Replacing the long-range repulsion in a C₁₂H₁₂ non-Kekulé diradical with one square by a short-range lower bound

The molecule is C₁₂H₁₂, with the SMILES [CH2]C(=C)C(=C)C=C1C=C([CH2])C1=C. Its 12 carbons, numbered in that order, have one π orbital each, and the 12 bonds are 1–2–3, 4–5, 6–7–8–9–10, 11–12, 2–4, 4–6, 7–11 and 9–11. The Hamiltonian is H = −t Σ hᵢⱼ + U Σ nᵢ↑nᵢ↓ + Σ Vᵢⱼ(nᵢ − 1)(nⱼ − 1), where hᵢⱼ = Σσ (c†ᵢσ cⱼσ + h.c.) hops along a bond. Here t = 2.4 eV and U = 11.26 eV. The geometry is idealized as flat, with bonds of 1.4 Å, regular rings, radial bonds from the rings and 120° angles in the chains; 1–2–4–5, 2–4–6–7 and 4–6–7–11 are trans. The last sum has each pair of atoms once. At r Å apart, Vᵢⱼ is Ohno's form U/√(1 + (Ur/14.4)²) rounded to 0.01 eV, which at the shortest distances gives 7.59 eV at 1.40 Å, 6.11 eV at 1.98 Å and 5.25 eV at 2.425 Å.

E₀ is the lowest energy of this finite Pariser–Parr–Pople model with 12 π electrons. How much of the repulsion can a short-range model keep, while staying below it as an operator?

Bounds are rounded outwards (lower ones down, upper ones up), and the uniform repulsion W is rounded down. Errors come from the printed numbers.

Up to one-body terms the repulsion is ½Σᵢⱼ Vᵢⱼnᵢnⱼ, with Vᵢᵢ = U. Some of its rows are:
atom 1: 11.26, 7.59, 5.25, 5.25, 3.67, 4.68, 3.28, 2.65, 2.28, 1.87, 2.65, 2.46
atom 2: 7.59, 11.26, 7.59, 7.59, 5.25, 5.25, 3.67, 3.08, 2.50, 2.03, 2.79, 2.44
atom 3: 5.25, 7.59, 11.26, 5.25, 4.68, 3.67, 2.87, 2.60, 2.13, 1.79, 2.27, 2.00
atom 4: 5.25, 7.59, 5.25, 11.26, 7.59, 7.59, 5.25, 4.30, 3.24, 2.50, 3.60, 2.93
atom 5: 3.67, 5.25, 4.68, 7.59, 11.26, 5.25, 4.68, 4.70, 3.31, 2.61, 3.30, 2.61
atom 6: 4.68, 5.25, 3.67, 7.59, 5.25, 11.26, 7.59, 4.99, 3.98, 2.91, 4.99, 3.98

Put xᵢ = nᵢ − 1, so that Σxᵢ = 0; all eigenvalues below are on such neutral vectors. If V − W is positive semidefinite on them, dropping ½x·(V − W)x can only lower the energy. This is Onsager's argument, and it leaves the repulsion W and a one-body potential. The simpler model's ground state, tried in the full H, also gives an upper bound. A uniform on-site W can be as large as V's least eigenvalue, 1.679 eV, whose charge pattern is (0.09, −0.19, 0.06, 0.29, −0.08, −0.32, 0.49, −0.30, 0.39, −0.12, −0.47, 0.18). With W = 1.67 eV, the dropped term's mean in H's numerical ground state is spread over V's eigenvectors as follows.

eigenvalue v | ⟨x²⟩ along it | ½(v − 1.67)⟨x²⟩
1.679 | 0.6657 | 0.003
1.899 | 0.6228 | 0.071
2.667 | 0.5494 | 0.274
3.406 | 0.5022 | 0.436
3.699 | 0.4940 | 0.501
5.115 | 0.2882 | 0.496
6.318 | 0.2673 | 0.621
7.167 | 0.1997 | 0.549
9.429 | 0.1427 | 0.554
10.949 | 0.1077 | 0.500
22.759 | 0.0374 | 0.394

A small semidefinite program then chooses, for each of three ranges, a W that is positive semidefinite on neutral vectors and makes that mean nearly least, and V − W ⪰ 0 is checked exactly after rounding. The longest-ranged W is not shown. The table has each entry where some W isn't 0.

atom or pair | V | W on-site | W up to one bond
1 | 11.26 | 5.50 | 4.72
2 | 11.26 | 0.20 | 3.62
3 | 11.26 | 5.21 | 5.34
4 | 11.26 | 1.24 | 4.14
5 | 11.26 | 3.75 | 4.66
6 | 11.26 | 1.95 | 4.27
7 | 11.26 | 1.19 | 3.56
8 | 11.26 | 3.36 | 3.16
9 | 11.26 | 0.11 | 4.08
10 | 11.26 | 5.22 | 6.86
11 | 11.26 | 0.48 | 3.19
12 | 11.26 | 4.99 | 5.09
1–2 | 7.59 | 0 | 0.97
2–3 | 7.59 | 0 | 1.28
2–4 | 7.59 | 0 | 1.16
4–5 | 7.59 | 0 | 1.35
4–6 | 7.59 | 0 | 1.25
6–7 | 7.59 | 0 | 1.38
7–8 | 7.59 | 0 | 0.85
7–11 | 7.59 | 0 | 0.77
8–9 | 7.59 | 0 | 0.64
9–10 | 7.59 | 0 | 2.34
9–11 | 7.59 | 0 | 0.81
11–12 | 7.59 | 0 | 0.96

Each interacting model's energy is certified by Barta's inequality in Lieb's cone of spin-reflection-positive states, in about 16 s. The best determinant found, which breaks spin symmetry with |n↑ − n↓| up to 0.69, gives −22.267 eV, which is 1.478 eV above the last row's upper bound. Errors are measured from that bound, as shares of this correlation energy.

W | largest eigenvalue of V − W | dropped term's mean in H's state | Σ⟨nᵢ↑nᵢ↓⟩ in the simpler model | E₀ ≥ | E₀ ≤ | lower bound's error
none (Hartree) | 22.76 | 7.637 | degenerate | −33.448 | – | 656%
uniform on-site | 21.09 | 4.399 | 2.45 | −29.052 | −22.537 | 359%
on-site | 20.42 | 2.991 | 2.19 | −27.250 | −23.082 | 237%
up to one bond | 16.26 | 1.585 | 2.10 | −25.490 | −23.556 | 118%
up to two bonds | 9.32 | 0.782 | 2.03 | −24.588 | −23.676 | 57%
all of V | 0.00 | 0.000 | 1.94 | −23.746 | −23.745 | –

Cutting V off in the fluctuations x, while keeping the one-body potential, isn't safe. Taking U alone or U and the bonds' Vᵢⱼ as W leaves least eigenvalues of −9.58 and −10.82 eV in V − W, and gives energies of about −13.896 and −32.034 eV, the first of which is above E₀.